Order of two Bloch levels at M in a hexagonal lattice with space group P6̄2c

A particle in the infinite continuum has H = −∇² + V, with

V = −0.5 C₁ − 0.3 C₂
C₁ = [sin x − sin y − sin(x − y)] sin z
C₂ = sin(2x − y) − sin(x − 2y) − sin(x + y)

The coordinates are the phases bᵢ·r of the cell's reciprocal basis, so ∇² = ∂x² + ∂x∂y + ∂y² + 0.5∂z², with energies in units of ħ²b₁²/2m. Reciprocal vectors G = (h, j, l) have integer entries, and |G|² = h² + hj + j² + 0.5l².

At Bloch vector k = (1/2, 0, 0), sector A is even under (x, y, z) → (−x, −x + y, z + π) and (−x, −x + y, −z). Sector B is even under (x, y, −z + π), and odd under (−x, −x + y, z + π). Bound their lowest levels, E_A and E_B, and Δ = E_B − E_A.

Bounds are rounded outwards (lower ones down, upper ones up), and each term in a sum's upper bound is rounded up. Percentages and bounds on Δ come from the printed numbers.

Term by term V ≥ −(0.5×3 + 0.3×3) = −2.4, and subdividing the cell proves V ≥ v = −1.3.

Sector A has symmetrized waves of kinetic energy 0.25, 0.75, 0.75, …, of which seven are needed.

function | kinetic energy t | mean square
f₁ = cos(x/2) | 0.25 | 1/2
f₂ = sin(x/2) sin z | 0.75 | 1/4
f₃ = sin(3x/2 − y) − sin(x/2 + y) | 1.75 | 1
f₄ = sin(3x/2 − y) sin z + sin(x/2 + y) sin z | 2.25 | 1/2
f₅ = sin(3x/2) sin z | 2.75 | 1/4
f₆ = sin(3x/2 − 2y) + sin(x/2 − 2y) | 3.25 | 1
f₇ = sin(5x/2 − y) − sin(3x/2 + y) | 4.75 | 1

C₁f₁ = (1/2) f₂ − (1/2) f₄ + (1/2) f₅
C₂f₁ = (1/2) f₃ − (1/2) f₆ + (1/2) f₇
Vf₁ = −0.25 f₂ − 0.15 f₃ + 0.25 f₄ − 0.25 f₅ + 0.15 f₆ − 0.15 f₇

So f₁ has energy θ = 0.25, and squared couplings (after normalization) w₂ = 0.25²/2 = 0.03125, w₃ = 0.15²×2 = 0.045, w₄ = 0.25² = 0.0625, w₅ = 0.25²/2 = 0.03125, w₆ = 0.15²×2 = 0.045 and w₇ = 0.15²×2 = 0.045. W = V − v is nonnegative with mean 1.3 in f₁, so Cauchy–Schwarz gives W ≥ |Wf₁⟩⟨Wf₁|/⟨f₁, Wf₁⟩ (Aronszajn). This rank-one term lifts the lowest level of −∇² + v from −1.05 to at least E, for any E between that and the next level, −0.55, at which Σ w/(t + v − E) ≤ 1.3²/(E + 1.05) − 1.3. At E = −0.57 the left side is 0.03125/0.02 + 0.045/1.02 + 0.0625/1.52 + 0.03125/2.02 + 0.045/2.52 + 0.045/4.02 ≤ 1.563 + 0.045 + 0.042 + 0.016 + 0.018 + 0.012 = 1.696 and the right is at least 2.22, so E_A ≥ −0.57. V averages 0 in f₂, so f₁ + u f₂ has energy (0.25 − 0.25 u + 0.375 u²)/(1 + 0.5 u²), and u = 0.45 gives E_A ≤ 0.20.

Sector B starts at t = 0.25, 0.75, 1.25, …, of which eight are needed.

function | t | mean square
g₁ = sin(x/2) | 0.25 | 1/2
g₂ = cos(x/2) sin z | 0.75 | 1/4
g₃ = cos(x/2 − y) sin z | 1.25 | 1/4
g₄ = cos(3x/2 − y) − cos(x/2 + y) | 1.75 | 1
g₅ = cos(3x/2 − y) sin z + cos(x/2 + y) sin z | 2.25 | 1/2
g₆ = cos(3x/2) sin z | 2.75 | 1/4
g₇ = cos(3x/2 − 2y) − cos(x/2 − 2y) | 3.25 | 1
g₈ = cos(5x/2 − y) − cos(3x/2 + y) | 4.75 | 1

C₁g₁ = (1/2) g₂ − g₃ + (1/2) g₅ − (1/2) g₆
C₂g₁ = (1/2) g₄ + (1/2) g₇ − (1/2) g₈
Vg₁ = −0.25 g₂ + 0.5 g₃ − 0.15 g₄ − 0.25 g₅ + 0.25 g₆ − 0.15 g₇ + 0.15 g₈

Here θ = 0.25, and w₂ = 0.25²/2 = 0.03125, w₃ = 0.5²/2 = 0.125, w₄ = 0.15²×2 = 0.045, w₅ = 0.25² = 0.0625, w₆ = 0.25²/2 = 0.03125, w₇ = 0.15²×2 = 0.045 and w₈ = 0.15²×2 = 0.045. Now W has mean 1.3, and E = −0.57 lies between −1.05 and −0.55. The sum is 0.03125/0.02 + 0.125/0.52 + 0.045/1.02 + 0.0625/1.52 + 0.03125/2.02 + 0.045/2.52 + 0.045/4.02 ≤ 1.563 + 0.241 + 0.045 + 0.042 + 0.016 + 0.018 + 0.012 = 1.937, against 1.3²/0.48 − 1.3 ≥ 2.22, so E_B ≥ −0.57. V averages 0 in g₃, so g₁ + u g₃ has energy (0.25 + 0.5 u + 0.625 u²)/(1 + 0.5 u²), and u = −0.45 gives E_B ≤ 0.14.

So far −0.77 ≤ Δ ≤ 0.71, which leaves the order open. Now let P project on a sector's n functions of least kinetic energy, listed above or not. Ritz's upper bound ignores the rest. Schur's lower bound keeps the couplings to them, but lowers V to −1.3 among them. Aronszajn's lowers W = V + 1.3 ≥ 0 to WP(PWP)⁻¹PW, and also bounds the second level, which Temple's inequality needs.

sector | n | Ritz (upper) | Schur | Aronszajn | Temple | (upper − best lower)/splitting | time
A | 1 | 0.25 | −0.60 | −0.57 | no bound | 1379% | 11 ms
A | 4 | 0.17 | −0.08 | −0.04 | −3.34 | 353% | 11 ms
A | 10 | 0.093 | 0.027 | 0.033 | −0.514 | 101% | 9 ms
A | 23 | 0.0565 | 0.0505 | 0.0508 | −0.0310 | 9.6% | 7 ms
A | 54 | 0.05209 | 0.05181 | 0.05182 | 0.04418 | 0.45% | 12 ms
A | 126 | 0.05185170 | 0.05185086 | 0.05185087 | 0.05180541 | 0.0014% | 35 ms
B | 1 | 0.25 | −0.62 | −0.57 | no bound | 1379% | 5 ms
B | 4 | 0.10 | −0.13 | −0.09 | −0.95 | 319% | 4 ms
B | 10 | 0.032 | −0.031 | −0.025 | −0.210 | 96% | 5 ms
B | 29 | −0.0055 | −0.0082 | −0.0081 | −0.0269 | 4.4% | 8 ms
B | 64 | −0.00752 | −0.00764 | −0.00764 | −0.00921 | 0.20% | 14 ms
B | 141 | −0.00762153 | −0.00762190 | −0.00762189 | −0.00763166 | 0.00061% | 42 ms

Hence −0.05947359 ≤ Δ ≤ −0.05947240, and B is lower. Among all the levels at this k (uncertified), E_A is band 2 and E_B is band 1.

First-order perturbation theory gives Δ = 0, missing the splitting. Second order gives 0.25 − 0.03125/0.5 − 0.045/1.5 − 0.0625/2 − 0.03125/2.5 − 0.045/3 − 0.045/4.5 ≈ 0.089 for A, which is provably too high, by about 62% of |Δ|. For B it gives 0.25 − 0.03125/0.5 − 0.125/1 − 0.045/1.5 − 0.0625/2 − 0.03125/2.5 − 0.045/3 − 0.045/4.5 ≈ −0.036, which is provably too low, by about 48% of |Δ|.

Against E_A ≈ 0.0519, at n = 10 the Ritz value, 0.0921, is 0.0402 too high and the Schur bound, 0.0277, is 0.0242 too low. The omitted part of the state has mean kinetic energy 3.5 and mean potential −0.1 (uncertified), where the bound assumes −1.3. Giving every omitted function the least of their kinetic energies, 2.75, makes the Schur bound −0.0069, which multiplies its error by 2.4. Using the floor −2.4 instead makes the Schur bound −0.0694, which multiplies its error by 5.0.